Consistent marginals for the spin-1 XX sawtooth chain

Each cell n ∈ ℤ has spins aₙ and bₙ of length 1 (ħ = 1), and

H = Σₙ [−(aˣₙbˣₙ + aʸₙbʸₙ) − (bˣₙaˣₙ₊₁ + bʸₙaʸₙ₊₁) + aˣₙaˣₙ₊₁ + aʸₙaʸₙ₊₁].

Bound the ground-state energy per cell, e, by requiring a cluster's density matrix to look translation invariant.

Gaps and percentages come from the printed, rounded numbers, unless stated otherwise.

On the consecutive sites a₁, b₁, a₂, b₂ (written a₁…b₂), sharing each term equally among its copies gives

K = −(1/2) (aˣ₁bˣ₁ + aʸ₁bʸ₁ + aˣ₂bˣ₂ + aʸ₂bʸ₂) − (bˣ₁aˣ₂ + bʸ₁aʸ₂) + aˣ₁aˣ₂ + aʸ₁aʸ₂,

whose translates add up to H. The lowest sectors of K begin at −2.378 for total Sᶻ = 0 (19 states), −2.305 for ±1 (16) and −2.058 for ±2 (10). So e ≥ −2.378 (bounds are verified and rounded outwards). Averaged over translations, the true state has the same reduced density matrix (marginal) on a₁b₁ and a₂b₂, and minimizing ⟨K⟩ under that condition raises the bound to −1.823. To see what matters, each row below requires one more operator to have the same mean on all its copies in the cluster. Each was picked for its gain and simplicity, from up to 13 tried at that step.

operator | copies' means in the previous optimal density matrix | e ≥ | part of the full gain so far | lost if only this row is dropped (from unrounded values)
aˣₙbˣₙ + aʸₙbʸₙ | −0.92, 1.08 | −1.965 | 74% | 50%
aᶻₙbᶻₙ | −0.35, −0.03 | −1.898 | 86% | 11%
(aₙ·bₙ)² | 1.00, 1.18 | −1.874 | 91% | 2%
(aᶻₙ)²(bᶻₙ)² | 0.27, 0.58 | −1.852 | 95% | 6%
(bᶻₙ)² | 0.62, 0.42 | −1.836 | 98% | 4%
(aᶻₙ)² | 0.693, 0.628 | −1.832 | 98% | 0.7%

The multipliers of these conditions add terms that cancel between translates. Rounded, they give the certificate

K′ = −(aˣ₁bˣ₁ + aʸ₁bʸ₁) − (bˣ₁aˣ₂ + bʸ₁aʸ₂) + aˣ₁aˣ₂ + aʸ₁aʸ₂ − 0.4 aᶻ₁bᶻ₁ + 0.4 aᶻ₂bᶻ₂ − 0.2 (a₁·b₁)² + 0.2 (a₂·b₂)² − 0.5 (aᶻ₁)²(bᶻ₁)² + 0.5 (aᶻ₂)²(bᶻ₂)² + 0.2 (bᶻ₁)² − 0.2 (bᶻ₂)² + 0.1 (aᶻ₁)² − 0.1 (aᶻ₂)².

The lowest sectors of K′ begin at −1.8652 for total Sᶻ = 0, −1.829 for ±1 and −1.797 for ±2. So e ≥ −1.866. The last row's −1.832 uses the multipliers before rounding, and the full −1.823 uses all the conditions, in separate certificates.

Matrix-product states of bond dimension χ give e ≤ −1.572 (χ = 2), −1.659 (χ = 4), −1.671 (χ = 8) and −1.674 (χ = 16 to 32). The best product state found has −1.500, so the correlation energy is about 0.174. The table's three lower bounds impose no condition, equal means for the terms of H, and equal marginals. The gap from the third to −1.674 is given relative to the correlation energy.

best cluster tried of each length | states | no condition | terms of H | marginals | gap | time
a₁b₁a₂ | 27 | −2 | −2 | −2 | 187% | 0.5 s
a₁…b₂ | 81 | −2.378 | −1.965 | −1.823 | 86% | 0.1 s
a₁…a₃ | 243 | −1.765 | −1.748 | −1.724 | 29% | 0.3 s
a₁…b₃ | 729 | −2.026 | −1.747 | −1.703 | 17% | 2 s

Hence −1.703 ≤ e ≤ −1.674. The lower bound comes from the marginals on a₁…b₃, by a separate certificate that is not printed. On a₁…b₃, operators outside H close 60% of the gap left at −1.747.

uncertified mean | optimum on 4 spins | on 6 | trial state
aˣₙbˣₙ + aʸₙbʸₙ | 0.567 | 0.651 | 0.688
bˣₙaˣₙ₊₁ + bʸₙaʸₙ₊₁ | 0.567 | 0.679 | 0.688
aˣₙaˣₙ₊₁ + aʸₙaʸₙ₊₁ | −0.689 | −0.373 | −0.298
aᶻₙbᶻₙ | −0.172 | −0.192 | −0.207
(aₙ·bₙ)² | 1.035 | 1.038 | 1.026
(aᶻₙ)²(bᶻₙ)² | 0.276 | 0.271 | 0.289
(bᶻₙ)² | 0.448 | 0.523 | 0.577
(aᶻₙ)² | 0.656 | 0.595 | 0.571

The optimum has entropy under 0.01 bits on a₁…b₂ but 2.50 on a₁b₁, a drop that no translation-invariant state can have. On a₁…b₃ the drop is 0.67 bits.

With coefficient g on O = aˣₙaˣₙ₊₁ + aʸₙaʸₙ₊₁, equal marginals within a₁…b₃ and freshly optimized trial states with χ ≤ 16 give:

g | e ≥ | e ≤ | product state | gap | ⟨O⟩ at the optimum | in the trial state
0.25 | −2.044 | −2.008 | −1.750 | 14% | 0.914 | 0.857
0.5 | −1.830 | −1.812 | −1.500 | 5.8% | 0.779 | 0.680
1 | −1.703 | −1.674 | −1.500 | 17% | −0.373 | −0.304
1.5 | −2.039 | −1.977 | −1.833 | 43% | −0.915 | −0.819
2 | −2.567 | −2.440 | −2.250 | 67% | −1.138 | −1.002